Replacing the long-range repulsion in a C₁₂H₁₂ non-Kekulé diradical with one square by a short-range lower bound

The molecule is C₁₂H₁₂, with the SMILES [CH2]C1=CC(C(=C)C([CH2])=CC=C)=C1. Its 12 carbons, numbered in that order, have one π orbital each, and the 12 bonds are 1–2–3–4–5–6, 7–8, 9–10–11, 2–12, 4–12, 5–7 and 7–9. The Hamiltonian is H = −t Σ hᵢⱼ + U Σ nᵢ↑nᵢ↓ + Σ Vᵢⱼ(nᵢ − 1)(nⱼ − 1), where hᵢⱼ = Σσ (c†ᵢσ cⱼσ + h.c.) hops along a bond. Here t = 2.4 eV and U = 11.26 eV. The geometry is idealized as flat, with bonds of 1.4 Å, regular rings, radial bonds from the rings and 120° angles in the chains; 3–4–5–7, 4–5–7–9, 5–7–9–10 and 7–9–10–11 are trans. The last sum has each pair of atoms once. At r Å apart, Vᵢⱼ is Ohno's form U/√(1 + (Ur/14.4)²) rounded to 0.01 eV, which at the shortest distances gives 7.59 eV at 1.40 Å, 6.11 eV at 1.98 Å and 5.25 eV at 2.425 Å.

E₀ is the lowest energy of this finite Pariser–Parr–Pople model with 12 π electrons. How much of the repulsion can a short-range model keep, while staying below it as an operator?

Bounds are rounded outwards (lower ones down, upper ones up), and the uniform repulsion W is rounded down. Errors come from the printed numbers.

Up to one-body terms the repulsion is ½Σᵢⱼ Vᵢⱼnᵢnⱼ, with Vᵢᵢ = U. Some of its rows are:
atom 1: 11.26, 7.59, 4.99, 3.98, 2.91, 2.50, 2.50, 2.61, 2.03, 1.79, 1.53, 4.99
atom 2: 7.59, 11.26, 7.59, 6.11, 3.98, 3.24, 3.24, 3.31, 2.50, 2.13, 1.79, 7.59
atom 3: 4.99, 7.59, 11.26, 7.59, 4.99, 4.30, 3.60, 3.30, 2.79, 2.27, 1.91, 6.11
atom 4: 3.98, 6.11, 7.59, 11.26, 7.59, 5.25, 5.25, 4.68, 3.67, 2.87, 2.31, 7.59
atom 5: 2.91, 3.98, 4.99, 7.59, 11.26, 7.59, 7.59, 5.25, 5.25, 3.67, 2.87, 4.99
atom 6: 2.50, 3.24, 4.30, 5.25, 7.59, 11.26, 5.25, 3.67, 4.68, 3.28, 2.77, 3.60

Put xᵢ = nᵢ − 1, so that Σxᵢ = 0; all eigenvalues below are on such neutral vectors. If V − W is positive semidefinite on them, dropping ½x·(V − W)x can only lower the energy. This is Onsager's argument, and it leaves the repulsion W and a one-body potential. The simpler model's ground state, tried in the full H, also gives an upper bound. A uniform on-site W can be as large as V's least eigenvalue, 1.700 eV, whose charge pattern is (0.05, −0.24, 0.27, −0.49, 0.53, −0.21, −0.42, 0.13, 0.20, −0.09, 0.01, 0.25). With W = 1.69 eV, the dropped term's mean in H's numerical ground state is spread over V's eigenvectors as follows.

eigenvalue v | ⟨x²⟩ along it | ½(v − 1.69)⟨x²⟩
1.700 | 0.6290 | 0.003
2.018 | 0.5769 | 0.095
2.608 | 0.5441 | 0.250
3.222 | 0.5264 | 0.403
4.092 | 0.4830 | 0.580
4.740 | 0.3004 | 0.458
5.406 | 0.3050 | 0.567
7.442 | 0.2084 | 0.599
8.896 | 0.1583 | 0.570
13.374 | 0.1014 | 0.592
22.038 | 0.0250 | 0.254

A small semidefinite program then chooses, for each of three ranges, a W that is positive semidefinite on neutral vectors and makes that mean nearly least, and V − W ⪰ 0 is checked exactly after rounding. The longest-ranged W is not shown. The table has each entry where some W isn't 0.

atom or pair | V | W on-site | W up to one bond
1 | 11.26 | 5.81 | 6.03
2 | 11.26 | 0.06 | 3.85
3 | 11.26 | 3.03 | 4.72
4 | 11.26 | 1.22 | 3.44
5 | 11.26 | 0.91 | 3.07
6 | 11.26 | 4.16 | 4.87
7 | 11.26 | 0.69 | 3.98
8 | 11.26 | 4.29 | 5.35
9 | 11.26 | 2.90 | 3.95
10 | 11.26 | 0.46 | 4.49
11 | 11.26 | 5.58 | 6.57
12 | 11.26 | 3.02 | 4.18
1–2 | 7.59 | 0 | 1.85
2–3 | 7.59 | 0 | 1.02
2–12 | 7.59 | 0 | 0.98
3–4 | 7.59 | 0 | 1.23
4–5 | 7.59 | 0 | 0.95
4–12 | 7.59 | 0 | 0.98
5–6 | 7.59 | 0 | 0.65
5–7 | 7.59 | 0 | 0.94
7–8 | 7.59 | 0 | 1.49
7–9 | 7.59 | 0 | 1.32
9–10 | 7.59 | 0 | 0.93
10–11 | 7.59 | 0 | 2.21

Each interacting model's energy is certified by Barta's inequality in Lieb's cone of spin-reflection-positive states, in about 5.4 s. The best determinant found, with Sᶻ = 1, gives −22.276 eV, which is 1.406 eV above the last row's upper bound. Errors are measured from that bound, as shares of this correlation energy.

W | largest eigenvalue of V − W | dropped term's mean in H's state | Σ⟨nᵢ↑nᵢ↓⟩ in the simpler model | E₀ ≥ | E₀ ≤ | lower bound's error
none (Hartree) | 22.04 | 7.632 | degenerate | −33.371 | – | 689%
uniform on-site | 20.35 | 4.371 | 2.44 | −28.945 | −22.525 | 374%
on-site | 19.70 | 2.999 | 2.20 | −27.179 | −23.045 | 249%
up to one bond | 14.92 | 1.382 | 2.07 | −25.201 | −23.519 | 108%
up to two bonds | 10.83 | 0.709 | 2.00 | −24.440 | −23.626 | 54%
all of V | 0.00 | 0.000 | 1.93 | −23.683 | −23.682 | –

Cutting V off in the fluctuations x, while keeping the one-body potential, isn't safe. Taking U alone or U and the bonds' Vᵢⱼ as W leaves least eigenvalues of −9.56 and −11.10 eV in V − W, and gives energies of about −13.873 and −30.106 eV, the first of which is above E₀.